Choosing moments to bound the energy of a C₁₄H₁₄ non-Kekulé diradical with one hexagon in the Hubbard model

The molecule is C₁₄H₁₄, with the SMILES [CH2]C(=C)C=C1C([CH2])=CC(C=C)=CC1=C. Its 14 carbons, numbered in that order, have one π orbital each, and the 14 bonds are 1–2–3, 4–5–6–7, 8–9–10–11, 12–13–14, 2–4, 5–13, 6–8 and 9–12. The Hamiltonian is H = −t Σ hᵢⱼ + U Σ nᵢ↑nᵢ↓, where hᵢⱼ = Σσ (c†ᵢσ cⱼσ + h.c.) hops along a bond. Here t = 1 and U = 2, so energies are in units of t.

E₀ is the lowest energy of this finite lattice model with 14 π electrons. Which of 11 families of constraints raise a lower bound on it most?

Bounds are rounded outwards (lower ones down, upper ones up). Unless stated otherwise, gaps and percentages come from the printed numbers.

The Hückel levels are ±2.353, ±1.848, ±1.519, ±1.414, ±0.765, ±0.396 and 0 (twice), so 14 free electrons leave an open shell, with two in the two orbitals at 0, at a total of −16.59. With the interaction, the best determinant found, which breaks spin symmetry with |n↑ − n↓| up to 0.73, gives E₀ ≤ −10.3743, and a matrix-product state of bond dimension 200 gives E₀ ≤ −11.1384. Their difference, 0.7641, serves as the correlation energy.

A ground state makes the matrix ⟨A†B⟩ positive semidefinite for A, B in any list of operators, and has ⟨A†(Σnᵢ − 14)⟩ = 0, so the least ⟨H⟩ under these conditions is a lower bound. The first list has 1, cᵢσ, nᵢ, nᵢ↑nᵢ↓, cᵢ↑cᵢ↓, the spins Sᵢ and their adjoints. Averaging over spin rotations, particle–hole conjugation and the four permutations of the atoms that preserve H leaves 245 unknown moments, and the bound is −16.5898, which up to rounding is no better than dropping the interaction. No state has the optimal moments found. They make atom 2 empty, single and double with probabilities p₀ = 0.000, p₁ = 1.000 and p₂ = 0.000, for which Cauchy–Schwarz limits √(⟨h₁₂⟩² + ⟨h₂₃⟩² + ⟨h₂₄⟩²) to √(8p₁)(√p₀ + √p₂) = 0.00, yet they have √(1.278² + 1.278² + 0.844²) = 1.99.

At atom 2 the equations of motion are
  [c₂↑, H] = −c₁↑ − c₃↑ − c₄↑ + 2n₂↓c₂↑,
  [n₂↓c₂↑, H] = 2n₂↓c₂↑ − (n₂↓c₁↑ − S⁻₂c₁↓ + c†₁↓c₂↑c₂↓) − (n₂↓c₃↑ − S⁻₂c₃↓ + c†₃↓c₂↑c₂↓) − (n₂↓c₄↑ − S⁻₂c₄↓ + c†₄↓c₂↑c₂↓).
They suggest some of these 11 candidates, each taken together with adjoints, spin-rotated images and i ↔ j:
- Hubbard operators: nᵢ↓cᵢ↑ on the 14 atoms
- spin-flip hops: c†ᵢ↑cⱼ↓ on the 14 bonds
- triplet pairs: cᵢ↑cⱼ↑ on the 14 bonds
- spin-dressed electrons: Sᶻᵢcⱼ↑ + S⁻ᵢcⱼ↓ on the 14 bonds
- charge-dressed electrons: nᵢcⱼ↑ on the 14 bonds
- pair-dressed holes: c†ⱼ↓cᵢ↑cᵢ↓ on the 14 bonds
- spin-3/2 operators: S⁺ᵢcⱼ↓ on the 14 bonds
- distant spin dressings: Sᶻᵢcₖ↑ + S⁻ᵢcₖ↓ on the 19 pairs i, k two bonds apart
- distant hops: c†ᵢσ cₖσ′ on the 19 pairs i, k two bonds apart
- three-site density matrices: ρ ⪰ 0 on the 19 connected triples
- stationarity conditions: ⟨[H, A†B]⟩ = 0, true of any eigenstate, for A and B of the form cᵢ↑ or nᵢ↓cᵢ↑

Each round tries every candidate left. The table gives the share of the remaining gap that it closes, and the best is kept. A row ends when its family is kept. We stop after six rounds. Figures for sets whose bounds aren't printed use unrounded values.

candidate | round 1 | round 2 | round 3 | round 4 | round 5 | round 6
Hubbard operators | 85%
spin-flip hops | 5% | 0% | 5% | 0.4% | 2% | 1%
triplet pairs | 0% | 0% | 0% | 0% | 0% | 0%
spin-dressed electrons | 0% | 57%
charge-dressed electrons | 57% | 16% | 8% | 6% | 10% | 15%
pair-dressed holes | 48% | 8% | 4% | 3% | 13%
spin-3/2 operators | 0% | 0% | 15% | 0% | <0.1% | <0.1%
distant spin dressings | 0% | 45% | 49%
distant hops | 0% | 0% | 15% | <0.1% | 0.1% | 0%
three-site density matrices | 64% | 21% | 29% | 6%
stationarity conditions | 0% | 0% | 3% | 1% | 3% | 3%

round | added | moments | largest block | seconds for the kept set | E₀ ≥ | gap/correlation energy
1 | Hubbard operators | 318 | 20 | 0.2 | −11.9413 | 105%
2 | spin-dressed electrons | 568 | 38 | 0.3 | −11.4836 | 45%
3 | distant spin dressings | 1125 | 59 | 1.0 | −11.3161 | 23%
4 | three-site density matrices | 1422 | 59 | 2.6 | −11.3058 | 22%
5 | pair-dressed holes | 1916 | 77 | 5.5 | −11.2840 | 19%
6 | charge-dressed electrons | 2546 | 95 | 14 | −11.2624 | 16%

The spin-dressed electrons work together with the Hubbard operators: they raise the bound by under 0.001 in round 1, but by 0.4577 in round 2. Once the Hubbard operators are in, the gain from three-site density matrices falls from 3.507 to 0.169. Leaving one family out of the final set multiplies its gap by 2.6 (Hubbard operators), 2.1 (spin-dressed electrons), 1.48 (distant spin dressings), 1.09 (three-site density matrices), 1.22 (pair-dressed holes) and 1.17 (charge-dressed electrons).

Here are some uncertified moments of the optima found, beside the symmetry-averaged trial state's. Spin correlations are left out where the energy needn't fix them yet.

moment | round 1 | round 2 | round 6 | trial state
⟨n₁↑n₁↓⟩ | 0.070 | 0.090 | 0.100 | 0.102
⟨n₂↑n₂↓⟩ | 0.176 | 0.180 | 0.185 | 0.187
⟨n₄↑n₄↓⟩ | 0.123 | 0.148 | 0.156 | 0.163
⟨n₅↑n₅↓⟩ | 0.153 | 0.173 | 0.181 | 0.185
⟨n₆↑n₆↓⟩ | 0.170 | 0.178 | 0.185 | 0.189
⟨h₁₂⟩ | 1.182 | 1.155 | 1.159 | 1.167
⟨h₂₄⟩ | 0.893 | 0.903 | 0.864 | 0.854
⟨h₄₅⟩ | 1.255 | 1.314 | 1.326 | 1.342
⟨h₅₆⟩ | 0.839 | 0.828 | 0.824 | 0.807
⟨h₆₇⟩ | 1.279 | 1.271 | 1.271 | 1.291
⟨S₁·S₂⟩ | – | −0.272 | −0.247 | −0.248
⟨S₂·S₄⟩ | – | −0.162 | −0.127 | −0.118
⟨S₄·S₅⟩ | – | −0.311 | −0.299 | −0.292
⟨S₅·S₆⟩ | – | −0.138 | −0.105 | −0.098

The mean occupations per one-electron orbital, each rounded on its own, are:

level | round 1 | round 2 | round 6 | trial state
−2.353 | 1.978 | 1.962 | 1.963 | 1.964
−1.848 | 1.965 | 1.950 | 1.950 | 1.950
−1.519 | 1.950 | 1.941 | 1.940 | 1.939
−1.414 | 1.943 | 1.939 | 1.938 | 1.935
−0.765 | 1.837 | 1.884 | 1.885 | 1.886
−0.396 | 1.621 | 1.745 | 1.740 | 1.746
0.000 | 1.000 | 1.000 | 1.000 | 1.000
0.396 | 0.379 | 0.255 | 0.260 | 0.254
0.765 | 0.163 | 0.116 | 0.115 | 0.114
1.414 | 0.057 | 0.061 | 0.062 | 0.065
1.519 | 0.050 | 0.059 | 0.060 | 0.061
1.848 | 0.035 | 0.049 | 0.050 | 0.051
2.353 | 0.022 | 0.038 | 0.037 | 0.036

With the multipliers checked in interval arithmetic, the families kept give −11.2624 ≤ E₀ ≤ −11.1384. For other values of U, here is the bracket with the first list and Hubbard operators, and the share of it that one more family closes.

U | 1 | 4 | 8 | 16
E₀ ≤ | −13.203 | −7.702 | −4.420 | −2.304
E₀ ≥ | −13.959 | −9.086 | −5.905 | −3.321
spin-flip hops | 0% | 0% | 0% | 0%
triplet pairs | 0% | 0% | 0% | 0%
spin-dressed electrons | 28% | 56% | 56% | 59%
charge-dressed electrons | 7% | 19% | 20% | 17%
pair-dressed holes | 5% | 7% | 5% | 2%
spin-3/2 operators | 0% | 0% | 0% | 0%
distant spin dressings | 27% | 33% | 21% | 11%
distant hops | 0% | 0% | 0% | 0%
three-site density matrices | 10% | 26% | 33% | 38%
stationarity conditions | 0% | 0% | 0% | 0%